The electron repulsion of ZnF₂ from energy bounds alone

ZnF₂ is linear, in the order F–Zn–F along z. It has F–Zn = 1.73 Å. Ĥ is the Coulomb Hamiltonian of 10 electrons (38 more are frozen) in 9 orbitals: 3πu⁴ 7σg² 2πg⁴ of Hartree–Fock (RHF) in cc-pVDZ, and the span of their 4 most occupied MP2 natural virtuals. Its rounded integrals define a finite-basis problem, not the continuum one. Energies are in mEh, with totals counted from E(RHF) = −1976.788 Eh. The Fock levels are 3πu −586, 7σg −586, 2πg −565 (97% on F), 4πu 1029 and 3πg 1366. Percentages are uncertified weights of orbitals on sets of like atoms and, below, of vectors in excitations i → a of the RHF determinant (only the largest are listed).

ψ is the lowest of 780 ¹Ag states (in D₂h), and A is the electron repulsion, Σ1/r_ij over pairs of the 10 active electrons (in Eh). Operators are projected on these states. Enclose ⟨A⟩ in ψ from the concavity of the lowest energy of Ĥ + λA, using a sharp floor under the second level and these trial states, found anew at each λ in fixed orbitals: configuration interaction truncated by excitation rank. Bounds are rounded outwards. Widths are taken from the printed bounds; other table entries, intermediate steps and diagnostics use unrounded values.

As exceptions, the worked example's bounds on ⟨A⟩, its δ, each λ* and ratios quoted in the text come from the printed numbers. The Ritz bound U is rounded up, and Temple's L down.

The RHF value is 18.8. A's spectrum lies between A₋ = 13 and A₊ = 24.9. With ψ as a trial state, the lowest ¹Ag level of Ĥ + λ(A − 18.8) obeys E₀(λ) ≤ E₀(0) + λ(⟨A⟩ − 18.8). So ⟨A⟩ is enclosed by a Ritz bound U ≥ E₀(0) and Temple's L = E − σ²/(β − E) ≤ E₀(±λ), where E and σ are a trial state's mean energy and spread. β is the second level (at λ = 0, 82% 3πu → 4πu) rounded down, and is proved by an untimed Cholesky factorization after lifting the lowest state. λ is in mEh per Eh.

CISDT (173 functions) has U = −84.80. At λ = 50, L = −102.492 − 113.32²/(1045 + 102.492) ≈ −113.69, so ⟨A⟩ ≥ 18.8 + (−113.69 + 84.80)/50 ≈ 18.22. At λ = −50, L = −79.270 − 86.328²/(1098 + 79.270) ≈ −85.61, so ⟨A⟩ ≤ 18.8 + (−84.80 + 85.61)/50 ≈ 18.82.
λ | E | σ | β | L | ⟨A⟩
−200 | −140.37 | 45.9 | 1106 | −142.07 | ≤ 19.09
−100 | −86.39 | 70.0 | 1110 | −90.49 | ≤ 18.86
−50 | −79.27 | 86.3 | 1098 | −85.61 | ≤ 18.82
−20 | −81.10 | 95.6 | 1086 | −88.93 | ≤ 19.01
−10 | −82.71 | 98.5 | 1081 | −91.05 | ≤ 19.43
0 | −84.80 | 101 | 1076 | −93.64 | –
10 | −87.38 | 104 | 1070 | −96.72 | ≥ 17.60
20 | −90.45 | 106 | 1065 | −100.27 | ≥ 18.02
50 | −102.49 | 113 | 1045 | −113.69 | ≥ 18.22
100 | −131.81 | 122 | 1004 | −144.93 | ≥ 18.19
200 | −222.99 | 132 | 897 | −238.62 | ≥ 18.03

Summed over excited states, the uncertified curvature −E₀″(0) is χ = 2×1.08²/1425 (87% 3πu → 4πu) + 2×1.64²/1745 (87% 2πg → 3πg) + … ≈ 0.00485. If the uncertainty δ = U − L(0) = 8.84 and χ stayed constant, ±λ would give a width of 2δ/λ + χλ, which is least, 0.59, at λ* = √(17.68/0.00485) ≈ 60. Of the actual 0.60, rounding aside, about 47% comes from the errors of L, 41% from curvature and the rest from the error of U. Upper bounds E cannot replace L: doing so at λ = ±2 would claim [18.5612, 18.5709], and miss the true 18.5561.

For each trial space, trying round λ in a range set by λ*, the excitation gap and A's spread, and with the width in units of 0.220, the distance from RHF's 18.776 to the uncertified true 18.556:
trial | dimension | ms each | δ | λ* | best λ tried | lower | upper | width
RHF | 1 | <0.1 | 250 | 320 | ±200 | 15.5 | 20.5 | 23
CISD | 49 | 0.2 | 10 | 64 | ±50 | 18.19 | 18.90 | 3.2
CISDT | 173 | 1 | 8.8 | 60 | ±50 | 18.22 | 18.82 | 2.7
CISDTQ | 423 | 6 | 0.14 | 7.6 | ±10 | 18.517 | 18.596 | 0.36
CISDTQ5 | 631 | 17 | 0.10 | 6.4 | ±5 | 18.523 | 18.588 | 0.30
CISDTQ56 | 751 | 30 | 0.00065 | 0.52 | ±0.5 | 18.5536 | 18.5587 | 0.023

From CISDT to CISDTQ56, δ shrinks 14000-fold and the width 120-fold. The RHF value, 18.77603, is first excluded by CISDTQ, and CISDTQ56 proves that correlation in this space lowers ⟨A⟩ by 0.2173 to 0.2225 Eh.